Temple and Schur bounds for Cu₃Ni₂ as a fan of 3 triangles

Sites 1, 4, 5 are Cu²⁺ (s = 1/2); sites 2, 3 are Ni²⁺ (s = 1). H = Σ J Sᵢ·Sⱼ over 7 bonds (model values, cm⁻¹):
J = 60 on 1–2, 3–4
J = 40 on 2–5, 3–5
J = 11 on 4–5
J = 10 on 1–5
J = 8 on 2–3
Bound E(S), the lowest energy of total spin S, and find the ground state's spin.

Bounds are rounded outwards (lower ones down, upper ones up), and the squared elements w and the terms of Schur's sum are rounded up. Errors and differences come from the printed numbers.

With S(…) summing spins, H is H₀ = 60 S₁·S₂ + 60 S₃·S₄ + 40 S(1,2,3,4)·S₅ plus V = −30 S₁·S₅ + 8 S₂·S₃ − 29 S₄·S₅. If S(1,2), S(3,4) and S(1,2,3,4) have spins a, b and c, H₀ has Kambe's levels ε = 30 a(a+1) + 30 b(b+1) − 20 c(c+1) + 20 S(S+1) − 180. Piece by piece,
  −30 S₁·S₅ ≥ −30×(1/2)×(1/2) = −7.5
  8 S₂·S₃ ≥ −8×1×(1 + 1) = −16
  −29 S₄·S₅ ≥ −29×(1/2)×(1/2) = −7.25
So V ≥ −7.5 − 16 − 7.25 = −30.75.

By Weyl, a sector's nth level is at least its nth ε − 30.75; ρ is this bound for n = 2. Its first Kambe state has ⟨H⟩ = η ≥ E, where each bond of V adds J × projection factors × the dot product of the groups it joins. V's squared elements w to other states follow from 6j symbols, and only nonzero ones are listed. Temple gives E ≥ η − Σw/(ρ − η) if η < ρ. The Schur complement gives E ≥ L if L < ρ and Σ w/(ε − 30.75 − L) ≤ η − L.

S = 1/2, 6 multiplets: (a, b, c) = (1/2, 1/2, 1) at ε = −160, (1/2, 1/2, 0) at −120, (1/2, 3/2, 1) at −70, (3/2, 1/2, 1) at −70, …
  η = −160 − 30×(−1/6)×(−1) + 8×(4/3)×(4/3)×(1/4) − 29×(−1/6)×(−1) = −2993/18, between −166.2778 and −166.2777, and ρ = −150.75.
  To (1/2, 1/2, 0) at −120: w = (−30 + 29)²×1/48 < 0.02084
  To (1/2, 3/2, 1) at −70: w = (8×8 − 3×29)²×1/162 < 3.266
  To (3/2, 1/2, 1) at −70: w = (−3×30 + 8×8)²×1/162 < 4.173
  To (3/2, 3/2, 1) at 20: w = 8²×10/81 < 7.902
  Temple: E ≥ −166.2778 − 15.36184/15.5277 ≥ −167.268.
  Schur: L = −166.444 works, as 0.02084/15.694 + 3.266/65.694 + 4.173/65.694 + 7.902/155.694 ≤ 0.0014 + 0.0498 + 0.0636 + 0.0508 = 0.1656 ≤ 0.1662.

S = 3/2, 7 multiplets: (a, b, c) = (1/2, 1/2, 1) at ε = −100, (1/2, 3/2, 2) at −90, (3/2, 1/2, 2) at −90, (1/2, 3/2, 1) at −10, …
  η = −100 − 30×(−1/6)×(1/2) + 8×(4/3)×(4/3)×(1/4) − 29×(−1/6)×(1/2) = −3295/36, between −91.52778 and −91.52777, and ρ = −120.75.
  To (1/2, 3/2, 2) at −90: w = 29²×5/24 < 175.21
  To (3/2, 1/2, 2) at −90: w = 30²×5/24 = 187.5
  To (1/2, 3/2, 1) at −10: w = (16×8 + 3×29)²×1/648 < 71.335
  To (3/2, 1/2, 1) at −10: w = (−3×30 − 16×8)²×1/648 < 73.34
  To (3/2, 3/2, 1) at 80: w = 8²×10/81 < 7.9013
  Temple fails, as η ≥ ρ.
  Schur: L = −130.477 works, as 175.21/9.727 + 187.5/9.727 + 71.335/89.727 + 73.34/89.727 + 7.9013/179.727 ≤ 18.01275 + 19.27625 + 0.79503 + 0.81737 + 0.04397 = 38.94537 ≤ 38.94922.

Diagonalization certifies −166.386427 ≤ E(1/2) ≤ −166.386426. Errors from that upper end, relative to η − E ≈ −166.2777 + 166.386426 = 0.108726, with Schur and Ritz keeping the lowest Kambe states exactly:
  Weyl: ≥ −190.75 (22408%)
  Temple: ≥ −167.268 (811%)
  1 state: ≥ −166.444 (53%), ≤ −166.2777 (100%)
  2 states: ≥ −166.443 (52%), ≤ −166.278 (99.7%)
  4 states: ≥ −166.3934 (6.4%), ≤ −166.351 (33%)
  5 states: ≥ −166.386427 (<0.01%), ≤ −166.386425 (<0.01%)
Second-order perturbation theory, −166.2777 − 0.02084/40 − 3.266/90 − 4.173/90 − 7.902/180 ≈ −166.405, is too low by 17% of η − E.

For other spins Weyl gives E(5/2) ≥ −50.75 from (3/2, 3/2, 3), E(7/2) ≥ 89.25 from (3/2, 3/2, 3). So S = 1/2 is lowest, by between −130.477 + 166.386426 = 35.909426 and −91.52777 + 166.386427 = 74.858657 cm⁻¹.